Four particles with a power-law potential in two dimensions: the lowest level of each permutation symmetry

Four particles of equal mass move in the two-dimensional continuum at zero total momentum, with H = Σpᵢ²/2m + Σv(rᵢⱼ) over 6 pairs and v(r) = −1/√r. Units are ħ = m = 1. Functions of their positions are sorted by Young diagrams, from the symmetric [4] to the antisymmetric [1,1,1,1]. Bound the bottom E of the spectrum for each diagram. Which orderings follow?

Bounds and ranges are rounded outwards (lower ends down, upper ends up). Gaps come from the printed numbers.

Pairs. At zero total momentum H is the sum over pairs of ap² + v with a = 2/4 (Hall–Post), so an even pair is above that operator's lowest even level, and an odd pair above its lowest odd one (0 if there is none). These are at least −0.8135 and −0.4320. On average, even pairs outnumber odd ones by the diagram's content, Σ(column − row).
Stars. H is also half the sum, over each choice of a central particle, of the others moving independently around it in ap² + v with a = 1/3 (Lévy-Leblond). They must fill its levels as if each column of the diagram were one kind of fermion. Let Fₙ be the sum of the lowest n states; labels such as 1p count the levels within a partial wave. A column of length n then contributes [(4 − n)Fₙ + nFₙ₋₁]/2. The lowest states are at or above −0.9312 (1s) and −0.4945 (1p ×2).
diagram | content | even, odd pairs | pairs: E ≥
[4] | 6 | 6, 0 | −4.881
[3,1] | 2 | 4, 2 | −4.118
[2,2] | 0 | 3, 3 | −3.737
[2,1,1] | −2 | 2, 4 | −3.355
[1,1,1,1] | −6 | 0, 6 | −2.592
Stars beat pairs for none of these; for [1,1,1,1] they give 2 F₃ ≥ −3.841.

Upper bounds come from one determinant for each column, a product that has exactly that symmetry because the columns fill nested sets of oscillator orbitals, the lowest being exp(−r²/2s), filled in the order x, y, xx, xy, …. With Q quanta, their internal kinetic energy is (Q + 3)/2s, and their potential energy is a sum of Talmi integrals Iₖ, the means of v in the densities r²ᵏ exp(−r²/2s). As v is concave in r², any tangent α + λr² lies above it, and that solvable problem bounds E from the same side (envelope theory). The gap to the best lower bound is relative to the size of the lower bound.
diagram | Q | ⟨V⟩ | s | E ≤ | envelope: E ≤ | gap
[4] | 0 | 6I₀ | 0.961 | −4.683 | −3.571 | 4.1%
[3,1] | 1 | 4I₀ + 2I₁ | 1.58 | −3.789 | −2.948 | 8.0%
[2,2] | 2 | (11/4)I₀ + (5/2)I₁ + (3/4)I₂ | 2.35 | −3.195 | −2.540 | 15%
[2,1,1] | 2 | 2I₀ + 4I₁ | 2.42 | −3.097 | −2.540 | 7.7%
[1,1,1,1] | 4 | (25/4)I₁ − (5/2)I₂ + (9/4)I₃ | 4.5 | −2.335 | −2.030 | 9.9%

What follows. The bounds order 9 of the 10 pairs of diagrams, through chains of these steps: [4] is below [3,1]; [3,1] is below [2,2] and [2,1,1]; [2,2] and [2,1,1] are below [1,1,1,1]. The step from [4] to [3,1] costs between 0.56 and 1.10.